The anatomy of a DQG certificate for methylenephosphorane (H₃PCH₂) with C–P at 3.3 Å, (6e, 6o)

The model geometry is Cs, with these bond lengths in Å: C–P 1.67; P–H1, P–H2 1.41; P–H3 1.45; C–H4, C–H5 1.09. Angles: H3–P–C 130°, H1–P–C 113°, H4–C–P 118°. Dihedrals: H3–P–C–H4 76°, H1–P–C–H4 −45°, H2–P–C–H4 −163°. From there C–P is set to 3.3 Å, the pieces moving rigidly. H is the Coulomb Hamiltonian of 6 electrons in the 6 natural orbitals of a ¹A′ CASSCF/cc-pVDZ solution, with 10 inner orbitals (8 a′, 2 a″) kept full. This finite model is defined by its integrals in double precision, and its lower bounds say nothing about the continuum.

Orbitals (Cs labels; main atomic weights):
1 (a′): σ(P–H1, P–H2); P 3p 47%, H1/H2 1s 44%
2 (a″): σ(P–H1, P–H2); H1/H2 1s 53%, P 3p 45%
3 (a′): on C; C 2p 56%, C 2s 42%
4 (a′): C 2p
5 (a′): σ*(P–H1, P–H2); H1/H2 1s 50%, P 3p 30%
6 (a″): σ*(P–H1, P–H2); P 3p 51%, H1/H2 1s 45%

The determinant Φ with occupations |222000⟩ lies at −381.3315 hartree. E is H's lowest singlet eigenvalue, in millihartree (mEh) from there, and −E will be called the correlation energy. Which spin and symmetry blocks of the D, Q and G conditions carry the lower bound, and which squares hold its slack?

Energy bounds are rounded outwards (lower ones down, upper ones up). The gaps and percentages that follow come from the printed numbers, except the channels' shares in Φ and Ψ, which are rounded to add up to 100%.

⟨H⟩ is linear in the one- and two-electron density matrices (the moments), so its minimum under conditions that every state obeys is a lower bound, here certified in interval arithmetic. The minimizing moments are called the optimum. With annihilators a, occupations n = a†a and their total N, ⟨B†B⟩ ≥ 0 for any linear combination B of monomials aa (D), a†a† (Q) or a†a (G). For aaa (T1) or a†aa (T2), the three-electron terms cancel in ⟨B†B + BB†⟩ ≥ 0. T2′ is ⟨B†B + CC†⟩ ≥ 0, where C is of type a†aa and B adds single annihilators to it. The moments are spin-invariant, and obey the sum rules ⟨X(N − 6)⟩ = ⟨XS_z⟩ = 0 for X = 1 or a†a. So the 6 electrons form 6 singlet and 9 triplet pairs, as do the 6 holes. The singlet operators are P(p,q) = (a_p↑a_q↓ + a_q↑a_p↓)/√2, P(p,p) = a_p↑a_p↓ and C(p,q) = (a†_p↑a_q↑ + a†_p↓a_q↓)/√2, and the triplets are represented by R(p,q) = a_p↑a_q↑ and M(p,q) = a†_p↑a_q↓. Each condition thus splits into a singlet and a triplet channel, which are matrices with a row for each operator.

Full CI (95 ¹A′ functions) gives a state Ψ with the leading weights |222000⟩ 0.931, |220200⟩ 0.048, |112011⟩ 0.0086, |022020⟩ 0.0037, |202002⟩ 0.0035, |202020⟩ 0.0029 and occupations 1.981, 1.977, 1.902, 0.098, 0.023, 0.019. Ψ proves E ≤ −51.2519 and is numerically exact, so a lower bound's gap to that is its own slack. DQG gives E ≥ −52.147 in 0.08 s, a gap of 0.8951 mEh, or 1.7% of the correlation energy.

The multipliers found write H − L = Σ w B†B, with L the bound and w ≥ 0 in mEh, up to the sum rules and the spin average. So in Φ the squares add up to −L = 52.147 mEh. These are the largest, with the leading terms of each normalized B (all such details are uncertified).
block | terms of B that annihilate Φ | its other terms | w | ⟨B†B⟩ in Φ | product
G singlet A′ | 0.96 C(3,4) + … | 0.22 C(4,3) + … | 257 | 0.047 | 12.1
G triplet A′ | 0.70 M(2,6) − 0.64 M(1,5) + 0.20 M(2,2) + … | −0.08 M(6,2) + 0.08 M(5,1) | 756 | 0.013 | 9.83
G triplet A″ | 0.71 M(2,5) − 0.58 M(1,6) − 0.26 M(2,1) + … | −0.06 M(5,2) + 0.05 M(6,1) | 777 | 0.0065 | 5.05
G singlet A′ | 0.73 C(2,6) − 0.65 C(1,5) + 0.14 C(3,4) + … | 0.08 C(6,2) − 0.08 C(5,1) + 0.07 C(3,3) + 0.04 C(4,3) − 0.04 C(1,1) + … | 310 | 0.015 | 4.65
That is 61% of the sum.

In Ψ they add up to the gap, and the bound would be exact if every B annihilated Ψ. These are the largest there.
block | terms of B that annihilate Φ | its other terms | w | ⟨B†B⟩ in Ψ | product
G singlet A″ | 0.63 C(5,6) − 0.62 C(1,2) − 0.33 C(2,1) + … | none above 0.01 | 729 | 0.00023 | 0.168
G triplet A″ | 0.63 M(5,6) + 0.61 M(6,5) + 0.34 M(1,2) + … | none above 0.01 | 317 | 0.00036 | 0.114
G triplet A″ | 0.71 M(2,5) − 0.58 M(1,6) − 0.26 M(2,1) + … | −0.06 M(5,2) + 0.05 M(6,1) | 777 | 0.000099 | 0.0769
G triplet A′ | 0.61 M(5,5) + 0.45 M(6,6) − 0.43 M(2,2) + … | −0.02 M(6,2) + 0.02 M(5,1) | 372 | 0.00014 | 0.0521
That is 46% of the sum.

Each channel's share of those two sums, over all its squares before rounding, and the bound without it:
channel | rows | in Φ | in Ψ | E ≥ without it | factor on the gap
D singlet | 21 | 16% | 12% | −52.798 | ×1.73
D triplet | 15 | < 1% | 4% | −52.153 | ×1.01
Q singlet | 21 | 12% | 5% | −52.568 | ×1.47
Q triplet | 15 | < 1% | 1% | −52.147 | ×1.00
G singlet | 36 | 37% | 38% | −128.5 | ×86.3
G triplet | 36 | 35% | 40% | −55.00 | ×4.19

Without the G singlet, the optimum violates G, for example on orbitals 1, 2 [σ(P–H1, P–H2)] and 5, 6 [σ*(P–H1, P–H2)]. Take B₁ = a†₂↑a₅↑, B₂ = a†₆↑a₅↑ and B₃ = a†₂↑a₁↑.
rounded mean of | Ψ | optimum
B₁†B₁ = (1−n₂↑)n₅↑ = n₅↑ − n₂↑n₅↑ | 0.006 | 0.084
B₂†B₂ = n₅↑(1−n₆↑) = n₅↑ − n₅↑n₆↑ | 0.011 | 0.082
B₃†B₃ = n₁↑(1−n₂↑) = n₁↑ − n₁↑n₂↑ | 0.011 | 0.080
B₁†B₂ = −n₅↑a†₆↑a₂↑ | 0.000 | 0.082
B₁†B₃ = (1 − n₂↑)a†₅↑a₁↑ | 0.000 | −0.083
B₂†B₃ = a†₅↑a₆↑a†₂↑a₁↑ = a†₂↑a†₅↑a₆↑a₁↑ | 0.006 | 0.080
For B = B₁ − B₂ + B₃, the last column gives ⟨B†B⟩ = 0.084 + 0.082 + 0.080 − 2×0.082 − 2×0.083 − 2×0.080 = −0.244, against 0.016 in Ψ.

Without the G triplet, the optimum violates G, for example on orbitals 2 [σ(P–H1, P–H2)], 3 [on C], 4 [C 2p] and 6 [σ*(P–H1, P–H2)]. Take B₁ = a†₄↑a₃↓, B₂ = a†₃↑a₄↓ and B₃ = a†₂↑a₆↓.
rounded mean of | Ψ | optimum
B₁†B₁ = n₃↓(1−n₄↑) = n₃↓ − n₃↓n₄↑ | 0.9510 | 0.9509
B₂†B₂ = (1−n₃↑)n₄↓ = n₄↓ − n₃↑n₄↓ | 0.0490 | 0.0490
B₃†B₃ = (1−n₂↑)n₆↓ = n₆↓ − n₂↑n₆↓ | 0.0062 | 0.0109
B₁†B₂ = a†₃↓a₄↑a†₃↑a₄↓ = −a†₃↑a†₃↓a₄↓a₄↑ | 0.2158 | 0.2158
B₁†B₃ = a†₃↓a₄↑a†₂↑a₆↓ = −a†₂↑a†₃↓a₆↓a₄↑ | 0.0002 | 0.0572
B₂†B₃ = a†₄↓a₃↑a†₂↑a₆↓ = −a†₂↑a†₄↓a₆↓a₃↑ | 0.0000 | 0.0017
For B = B₁ − 3B₂ − 2B₃, the last column gives ⟨B†B⟩ = 0.9509 + 9×0.0490 + 4×0.0109 − 6×0.2158 − 4×0.0572 + 12×0.0017 = −0.0677, against 0.1212 in Ψ.

Without the D singlet, the optimum violates D, for example on orbitals 3 [on C], 4 [C 2p] and 6 [σ*(P–H1, P–H2)]. Take B₁ = a₆↓a₆↑ and B₂ = a₄↓a₃↑.
rounded mean of | Ψ | optimum
B₁†B₁ = n₆↑n₆↓ | 0.005 | 0.002
B₂†B₂ = n₃↑n₄↓ | 0.000 | 0.001
B₁†B₂ = a†₆↑a†₆↓a₄↓a₃↑ | 0.000 | −0.008
In the last column the cross term's size exceeds the Cauchy–Schwarz limit √(0.002×0.001) = 0.001. For B = B₁ + B₂, ⟨B†B⟩ = 0.002 + 0.001 − 2×0.008 = −0.013, against 0.005 in Ψ.

Without the Q singlet, the optimum violates Q, for example on orbitals 1 [σ(P–H1, P–H2)], 3 [on C] and 4 [C 2p]. Take B₁ = a†₁↑a†₁↓ and B₂ = a†₃↑a†₄↓.
rounded mean of | Ψ | optimum
B₁†B₁ = (1−n₁↑)(1−n₁↓) = 1 − n₁↑ − n₁↓ + n₁↑n₁↓ | 0.005 | 0.003
B₂†B₂ = (1−n₃↑)(1−n₄↓) = 1 − n₃↑ − n₄↓ + n₃↑n₄↓ | 0.000 | 0.000
B₁†B₂ = a₁↓a₁↑a†₃↑a†₄↓ = a†₃↑a†₄↓a₁↓a₁↑ | 0.000 | −0.007
In the last column B₂ has a mean square of about zero, which by Cauchy–Schwarz leaves no room for such a cross term. For B = B₁ + B₂, ⟨B†B⟩ = 0.003 + 0.000 − 2×0.007 = −0.011, against 0.005 in Ψ.

Dropping a single symmetry block of G gives these lower bounds, and factors on the gap.
symmetry | rows | singlet | triplet
A′ | 20 | −106.1 (×61.3) | −54.85 (×4.02)
A″ | 16 | −52.978 (×1.93) | −52.818 (×1.75)

Adding three-index channels to DQG, one at a time:
added | rows | E ≥ | gap closed | seconds
T1 doublet | 70 | −51.2783 | 97% | 0.3
T1 quartet | 20 | −51.996 | 17% | 0.2
T2′ doublet | 222 | −51.2531 | 99.9% | 0.8
T2′ quartet | 90 | −51.2938 | 95% | 0.3
all four | 402 | −51.2530 | 99.9% | 1.1